Casimir bounds for spins 1 on a polyhedron of 6 triangles, 1 quadrilateral, 4 pentagons and 2 hexagons

All 16 sites have spin s = 1. H = Σ J Sᵢ·Sⱼ over 27 bonds:
J = 1 on the path 1–2–…–16, 1–7, 1–8, 2–11, 3–5, 3–11, 4–16, 5–7, 6–15, 8–10, 9–14, 10–12, 13–16
Bound E₀, the lowest of its 4.3×10⁷ energies, by splitting H into solvable pieces.

Bounds are rounded outwards (lower ones down, upper ones up). Gaps, the slack and its shares come from the printed numbers.

If H is a sum of pieces, E₀ is at least the sum of their lowest eigenvalues. S(A) sums the spins on the sites A, so S(A)² = Σ s(s+1) + 2Σ Sᵢ·Sⱼ. Two such spins of sizes a and b, coupled to c (written a ⊗ b → c), have S(A)·S(B) = [c(c+1) − a(a+1) − b(b+1)]/2. Images are under the 4 symmetries generated by (1 2)(3 7)(4 6)(8 11)(9 12)(13 14)(15 16) and (1 2)(3 8)(4 9)(5 10)(6 12)(7 11)(13 15)(14 16).

Minimizing each bond, E₀ ≥ −27×1×(1 + 1) = −54. That would need S₃·S(2,4,5,11) = −4×2 = −8, below its minimum −5.

A star is a site with some of its neighbours. A linear program shares the couplings among stars:
  0.5 S₃·S(2,4,5,11) ≥ −0.5×1×(4 + 1) = −2.5; likewise S₇·S(1,5,6,8), S₈·S(1,7,9,10) and S₁₁·S(2,3,10,12)
  0.5 S₅·S(3,4,6,7) ≥ −0.5×1×(4 + 1) = −2.5; likewise S₁₀·S(8,9,11,12)
  0.5 S₁·S(2,7,8) ≥ −0.5×1×(3 + 1) = −2; likewise S₂·S(1,3,11)
  0.5 S₄·S(3,5,16) ≥ −0.5×1×(3 + 1) = −2; likewise S₆·S(5,7,15), S₉·S(8,10,14) and S₁₂·S(10,11,13)
  0.5 S₁₃·S(12,14,16) ≥ −0.5×1×(3 + 1) = −2; likewise S₁₄·S(9,13,15), S₁₅·S(6,14,16) and S₁₆·S(4,13,15)
Pairs in several pieces get their full J: 2×0.5 = 1 on 1–2, 1–7, 3–4, 3–5, 3–11, 4–5, 4–16, 13–14, 13–16 (and pairs equivalent by symmetry). So E₀ ≥ −4×2.5 − 2×2.5 − 2×2 − 4×2 − 4×2 = −35. No weights do better: ⟨Sᵢ·Sⱼ⟩ = −2 on 1–2, 4–16; −1 on 1–7, 3–4, 4–5, 13–14, 13–16; −1.5 on 3–5, 3–11 (and images) obeys all such inequalities at this energy. But it makes S(1,7,8)² = 6 + 2×(−2×1 − 1.5) = −1, below its minimum 0.

Adding triangles:
  0.5 S₁₃·S(12,14,16) ≥ −0.5×1×(3 + 1) = −2; likewise S₁₄·S(9,13,15), S₁₅·S(6,14,16) and S₁₆·S(4,13,15)
  0.5 S(1,7,8)² ≥ 0; likewise S(2,3,11)²
  0.5 S(3,4,5)² ≥ 0; likewise S(5,6,7)², S(8,9,10)² and S(10,11,12)²
  S₁·S₂ ≥ −1×(1 + 1) = −2
  0.5 S₄·S₁₆ ≥ −0.5×1×(1 + 1) = −1; likewise S₆·S₁₅, S₉·S₁₄ and S₁₂·S₁₃
Pairs in several pieces get their full J: 2×0.5 = 1 on 4–16, 13–14, 13–16 (and pairs equivalent by symmetry). Subtract the squares' s(s+1) terms, 9×2 = 18. So E₀ ≥ −4×2 − 2 − 4×1 − 18 = −32. Bicliques such as S(13,15)·S(14,16) gain nothing.

Any state's mean energy bounds E₀ from above. A collinear state with 2, 4, 7, 9, 10, 13, 15 down frustrates 1–8, 3–5, 3–11, 5–6, 9–10, 11–12 and gives −21×1 + 6×1 = −15. In a coupled state Sᵢ acts as gᵢS(A) (projection theorem), with g = 1 at first. Joining A to B adds the energy K times the product S(A)·S(B), where K = Σ J gᵢgⱼ over the bonds between them:
  Align S(3,6) to 2: g = 1/2.
  Align S(4,13,15) to 3: g = 1/3.
  Align S(9,11) to 2: g = 1/2.
  Align S(12,14) to 2: g = 1/2.
  S₇ with S₈, 1 ⊗ 1 → 1: product (2 − 2 − 2)/2 = −1, K = 1, energy −1; g scales by 1/2 and 1/2.
  S(9,11) with S₁₀, 2 ⊗ 1 → 1: product (2 − 6 − 2)/2 = −3, K = 2×1×(1/2) = 1, energy −3; g scales by (6 − 3)/2 = 3/2 and −1/2.
  S₂ with S(7,8), 1 ⊗ 1 → 2: product (6 − 2 − 2)/2 = 1, K = 0, energy 0; g scales by 1/2 and 1/2.
  S₁ with S(2,7,8), 1 ⊗ 2 → 1: product (2 − 2 − 6)/2 = −3, K = 1×(1/2) + 2×1×(1/4) = 1, energy −3; g scales by (2 − 3)/2 = −1/2 and 3/2.
  S(3,6) with S₅, 2 ⊗ 1 → 1: product (2 − 6 − 2)/2 = −3, K = 2×1×(1/2) = 1, energy −3; g scales by (6 − 3)/2 = 3/2 and −1/2.
  S(1,2,7,8) with S(3,5,6), 1 ⊗ 1 → 1: product (2 − 2 − 2)/2 = −1, K = 1×(3/4)×(3/4) + 1×(−1/2)×(3/8) + 1×(3/8)×(3/4) = 21/32, energy −21/32; g scales by 1/2 and 1/2.
  S(4,13,15) with S₁₆, 3 ⊗ 1 → 2: product (6 − 12 − 2)/2 = −4, K = 3×1×(1/3) = 1, energy −4; g scales by (12 − 4)/6 = 4/3 and −1/3.
  S(1,2,3,5,6,7,8) with S(12,14), 1 ⊗ 2 → 3: product (12 − 2 − 6)/2 = 2, K = 0, energy 0; g scales by (2 + 2)/12 = 1/3 and 2/3.
  S(1,2,3,5,6,7,8,12,14) with S(9,10,11), 3 ⊗ 1 → 2: product (6 − 12 − 2)/2 = −4, K = 2×1×(1/8)×(3/4) + 1×(1/16)×(3/4) + 1×(−1/2)×(1/16) + 1×(−1/2)×(1/3) + 2×1×(1/3)×(3/4) = 103/192, energy −103/48; g scales by (12 − 4)/6 = 4/3 and −1/3.
  S(1,2,3,5…12,14) with S(4,13,15,16), 2 ⊗ 2 → 0: product (0 − 6 − 6)/2 = −6, K = 2×1×(1/6)×(4/9) + 1×(−1/9)×(4/9) + 3×1×(4/9)×(4/9) = 56/81, energy −112/27.
So E₀ ≤ −1 − 3×3 − 21/32 − 4 − 103/48 − 112/27 < −20.950, with S = 0.

method | certified E₀ | relative gap to −24.094
27 bonds | ≥ −54.000 | 124%
+ 106 stars | ≥ −35.000 | 45%
+ 6 triangles | ≥ −32.000 | 33%
+ 1 biclique | ≥ −32.000 | 33%
+ mixtures of S(A)², S(B)², S(A)·S(B) on pairs, ≤ 6 connected sites, stars or bicliques (0.6 s) | ≥ −28.131 | 17%
SDP, ⟨O†O⟩ ≥ 0 for O linear in the spins (36 moments, <0.1 s) | ≥ −35.178 | 46%
SDP, O quadratic (1920 moments, 6 s) | ≥ −25.295 | 5.0%
collinear | ≤ −15.000 | 38%
coupled | ≤ −20.950 | 13%
matrix-product state (80 multiplets kept, S = 0, 4 s) | ≤ −24.094 | 0

Uncertified ⟨Sᵢ·Sⱼ⟩, averaged over images, in the matrix-product state (coupled state in brackets): −1.682 (−1.500) on 1–2, −0.465 (−0.609) on 1–7, −0.948 (−0.478) on 3–4, −0.715 (−0.672) on 3–5, −0.958 (−0.688) on 3–11, −0.516 (−0.509) on 4–5, −1.275 (−0.991) on 4–16, −1.200 (−1.259) on 13–14, −1.209 (−1.259) on 13–16. The last split's slack, −24.094 + 32 = 7.906, divides among its pieces by how far their means in that state (from unrounded correlations) exceed their minima:
piece | mean | minimum | share with images
0.5 S(3,4,5)² | 0.82 | 0 | 41%
0.5 S(1,7,8)² | 1.11 | 0 | 28%
0.5 S₄·S₁₆ | −0.64 | −1 | 18%
0.5 S₁₃·S(12,14,16) | −1.84 | −2 | 8%
S₁·S₂ | −1.68 | −2 | 4%
Rounding makes the shares total 99%.